The order of the low levels of HeH₄⁴⁺ (line, R = 2 bohr)

Two electrons move in the continuum around fixed nuclei: H(1), H(2), He, H(3) and H(4) lie on a line in that order, with spacing R, where R = 2. In atomic units Ĥ = h₁ + h₂ + 1/r₁₂, with h = −∇²/2 − 1/r_H(1) − 1/r_H(2) − 2/r_He − 1/r_H(3) − 1/r_H(4). Energies omit the nuclear repulsion, 2·1/2 + 2·2/2 + 1/4 + 2·2/4 + 2·1/6 + 1/8 ≈ 4.708. The point group is D∞h, of whose rotations about the z axis only multiples of 45° are used to sort the states. Levels are numbered 1¹Σg⁺, 2¹Σg⁺, … in each sector. How much of their order can be proved?

Bounds are rounded outwards (lower ones down, upper ones up). Gaps come from the printed numbers.

The states of h below −0.84 are counted by the eigenvalues above 1 of its Birman–Schwinger kernel. Expanding that in 1925 Sturmians, with a bound on the rest, shows that eigenvalue number 25 is at most 0.984, so there are only 24: 6×σg + 4×σu + 3×πu + 2×πg + δg + δu. Gaussian orbitals |i⟩ approximate those, and 2×σu + πu + πg + 2×σg more allow for correlation. Bounds on their residuals prove h ≥ Σ eᵢ|i⟩⟨i| − 0.84(1 − P), where P projects on all 32. These are the main ones used below, with their radius about the centre of charge, their mean inverse distance from each kind of centre (which shows where they sit) and their e:

orbital | √⟨r²⟩ | ⟨1/r_H(1)⟩ | ⟨1/r_H(2)⟩ | ⟨1/r_He⟩ | e
1σg | 0.882 | 0.25 | 0.51 | 1.98 | −3.509
1σu | 2.27 | 0.33 | 0.73 | 0.54 | −2.346
2σg | 2.63 | 0.38 | 0.70 | 0.57 | −2.184
1πu | 2.08 | 0.24 | 0.42 | 0.63 | −1.760
2σu | 3.7 | 0.58 | 0.39 | 0.38 | −1.692
3σg | 3.6 | 0.53 | 0.38 | 0.47 | −1.598
4σg | 3.1 | 0.28 | 0.44 | 0.42 | −1.403
1πg | 3.1 | 0.28 | 0.40 | 0.38 | −1.380

Without repulsion a configuration has its bare energy, the sum of its e. A state with an electron outside P is only known to lie above −3.509 − 0.84 = −4.349, a ceiling on every bound from these orbitals. Bazley's projection restores part of the repulsion: by Cauchy–Schwarz, 1/r₁₂ is at least the operator that is (Q r₁₂ Q)⁻¹ on a set Q of configurations and 0 elsewhere, so that replacement lowers every level. Here Q holds all 1024 products, and the true Ĥ in the same space gives upper bounds (18 s). Each gap is relative to the level's distance below the one-electron ion at −3.508.

level | leading configuration (uncertified) | its bare energy | lower | upper | gap
1¹Σg⁺ | (1σg)² 90% | −3.509 − 3.509 = −7.018 | −6.017 | −5.936 | 3.3%
1³Σu⁺ | 1σg 1σu 96% | −3.509 − 2.346 = −5.855 | −5.406 | −5.396 | 0.53%
1¹Σu⁺ | 1σg 1σu 91% | −3.509 − 2.346 = −5.855 | −5.361 | −5.344 | 0.93%
1³Σg⁺ | 1σg 2σg 96% | −3.509 − 2.184 = −5.693 | −5.291 | −5.280 | 0.62%
2¹Σg⁺ | 1σg 2σg 80% | −3.509 − 2.184 = −5.693 | −5.230 | −5.196 | 2.0%
2³Σu⁺ | 1σg 2σu 93% | −3.509 − 1.692 = −5.201 | −4.874 | −4.864 | 0.74%
2¹Σu⁺ | 1σg 2σu 87% | −3.509 − 1.692 = −5.201 | −4.843 | −4.823 | 1.5%
1³Πu | 1σg 1πu 93% | −3.509 − 1.760 = −5.269 | −4.781 | −4.768 | 1.0%
2³Σg⁺ | 1σg 3σg 92% | −3.509 − 1.598 = −5.107 | −4.777 | −4.759 | 1.4%
1¹Πu | 1σg 1πu 86% | −3.509 − 1.760 = −5.269 | −4.736 | −4.714 | 1.8%
3¹Σg⁺ | 1σg 3σg 72% | −3.509 − 1.598 = −5.107 | −4.728 | −4.675 | 4.5%
3³Σg⁺ | 1σg 4σg 93% | −3.509 − 1.403 = −4.912 | −4.550 | −4.527 | 2.3%
1³Πg | 1σg 1πg 94% | −3.509 − 1.380 = −4.889 | −4.543 | −4.535 | 0.78%
1¹Πg | 1σg 1πg 94% | −3.509 − 1.380 = −4.889 | −4.542 | −4.533 | 0.88%
4¹Σg⁺ | 1σg 4σg 83% | −3.509 − 1.403 = −4.912 | −4.538 | −4.514 | 2.4%

The same calculation puts every other level at −4.366 or above, so exactly 6·1 + 2·2 + 5·3 + 2·6 = 37 states lie lower, counting each level's spin and spatial degeneracy. The proved order is 1¹Σg⁺ < 1³Σu⁺ < 1¹Σu⁺ < 1³Σg⁺ < 2¹Σg⁺ < 2³Σu⁺ < 2¹Σu⁺ < {1³Πu, 2³Σg⁺} < {1¹Πu, 3¹Σg⁺} < {3³Σg⁺, 1³Πg, 1¹Πg, 4¹Σg⁺}, with overlapping enclosures in braces. Repulsion puts 2³Σg⁺ below 1¹Πu, although 1σg 3σg starts 0.162 above 1σg 1πu.

Separate Temple–Lehmann bounds with correlated Gaussians narrow 1¹Σg⁺ to [−5.94577088, −5.94576185], 1³Σu⁺ to [−5.3978016, −5.3977497] and 1¹Σu⁺ to [−5.3473409, −5.3472842].

Where one configuration makes up at least half of both a triplet and a singlet of the same symmetry, the best of these enclosures test Hund's rule. The means are those of the pure configuration in each spin:

configuration | levels | ⟨r₁₂⟩ | ⟨1/r₁₂⟩ | singlet − triplet | lower level
1σg 1σu | 1³Σu⁺, 1¹Σu⁺ | 2.38, 2.17 | 0.488, 0.580 | [0.0504088, 0.0505174] | triplet
1σg 2σg | 1³Σg⁺, 2¹Σg⁺ | 2.62, 2.56 | 0.436, 0.540 | [0.050, 0.095] | triplet
1σg 2σu | 2³Σu⁺, 2¹Σu⁺ | 3.58, 3.53 | 0.344, 0.391 | [0.021, 0.051] | triplet
1σg 1πu | 1³Πu, 1¹Πu | 2.18, 2.00 | 0.542, 0.651 | [0.032, 0.067] | triplet
1σg 3σg | 2³Σg⁺, 3¹Σg⁺ | 3.49, 3.46 | 0.351, 0.429 | [0.031, 0.102] | triplet
1σg 4σg | 3³Σg⁺, 4¹Σg⁺ | 3.01, 3.00 | 0.395, 0.417 | [−0.011, 0.036] | undecided
1σg 1πg | 1³Πg, 1¹Πg | 3.02, 3.02 | 0.379, 0.388 | [−0.007, 0.010] | undecided